Two unequal rooms joined by one door

The hard box 0 < x < 16, 0 < y < 7 has a thin hard wall at x = 9, open for 1 < y < 3. Bound the lowest levels of the continuum −∇².

Bounds, including those on the lowest level's shift, are rounded outwards (lower ones down, upper ones up). Gaps, percentages and the shift come from the printed numbers.

Without the wall, the first levels are 305π²/12544 = 0.2400 and 113π²/3136 = 0.3556. With the door shut, the first is 130π²/3969 = 0.3232675. At energy E, the mode sin qy with q = mπ/7 has κ = √(q² − E), and with unit value at the wall and zero at both ends, its slope drops there by D = κ(coth 9κ + coth 7κ).

Weinstein's method lowers the levels by relaxing ψ = 0 on the wall to the single condition ∫gψ dy = 0. Take g = 1 on (0, 0.75), 6 on (0.75, 1), 12 on (3, 3.25) and 2 on (3.25, 7), so that G = ∫g sin qy dy = [1 + 5 cos(3q/4) − 6 cos(q) + 12 cos(3q) − 10 cos(13q/4) − 2 cos(7q)]/q. At E = 0.316:

m | κ | D | G | G²/D ≤
1 | 0.338496i | −3.895 | 8.610 | −19.03
2 | 0.6998 | 1.400 | −2.110 | 3.19
3 | 1.2234 | 2.447 | 0.108 | 0.01
4 | 1.705 | 3.410 | −0.045 | 0.01
5 | 2.1724 | 4.345 | 5.202 | 6.23
6 | 2.6335 | 5.267 | 2.742 | 1.43
7 | 3.091 | 6.182 | 0.170 | 0.01
8 | 3.546 | 7.092 | −2.508 | 0.89
9 | 4.000 | 8.000 | 1.019 | 0.13
10 | 4.4526 | 8.905 | 1.622 | 0.30

The later terms add at most 4.65, for a total of at most −2.18. A negative total means that the constraint removes the one level below E, so λ₁ ≥ 0.316. From above, let ψ solve −∇²ψ = Eψ in each room. Across the door it is piecewise linear, with 0 at the ends and 5 at 1.5, 6 at 2 and 6 at 2.5. Its transform is F = [−10 sin(q) + 8 sin(3q/2) + 2 sin(2q) + 12 sin(5q/2) − 12 sin(3q)]/q². At E = 0.32:

m | κ | D | F | F²D ≤
1 | 0.344354i | −8.499 | 6.5794 | −367.9
2 | 0.6969 | 1.394 | 7.579 | 80.1
3 | 1.222 | 2.444 | 2.779 | 18.9
4 | 1.7037 | 3.407 | −2.936 | 29.4
5 | 2.1715 | 4.343 | −4.813 | 100.7
6 | 2.6327 | 5.265 | −2.572 | 34.9
7 | 3.090 | 6.180 | 0.405 | 1.1
8 | 3.5455 | 7.091 | 1.284 | 11.7
9 | 3.9994 | 7.999 | 0.350 | 1.0
10 | 4.452 | 8.904 | −0.347 | 1.1

The later terms add at most 36.1, for a total of at most −52.9. This has the sign of ∫|∇ψ|² − Eψ², so λ₁ ≤ 0.32. With several functions of each kind the sums become matrices, whose negative eigenvalues count the levels. The first row below starts afresh, with a constant g on each piece of wall and a single hat function in each door, and later rows subdivide these, most finely near the wall's tips.

functions g, ψ | λ₁ | λ₂ | λ₃ | λ₄ | λ₁'s gap/shift | time
2, 1 | 0.3126 to 0.3202 | 0.385 to 0.397 | 0.639 to 0.676 | 0.855 to 0.919 | 170% | 90 ms
7, 5 | 0.31833 to 0.31911 | 0.3935 to 0.3949 | 0.6668 to 0.6702 | 0.9081 to 0.9132 | 17% | 0.1 s
14, 9 | 0.31869 to 0.31888 | 0.3941 to 0.3945 | 0.6683 to 0.6692 | 0.9106 to 0.9119 | 4.3% | 0.1 s
28, 19 | 0.318784 to 0.318802 | 0.3942 to 0.3943 | 0.6686 to 0.6688 | 0.9111 to 0.9114 | 0.40% | 0.3 s

The shift of λ₁ from the shut room is 0.004465 to 0.004484, and the table divides by the first. That is 5.4% of what removing the wall would give, with 29% of it open.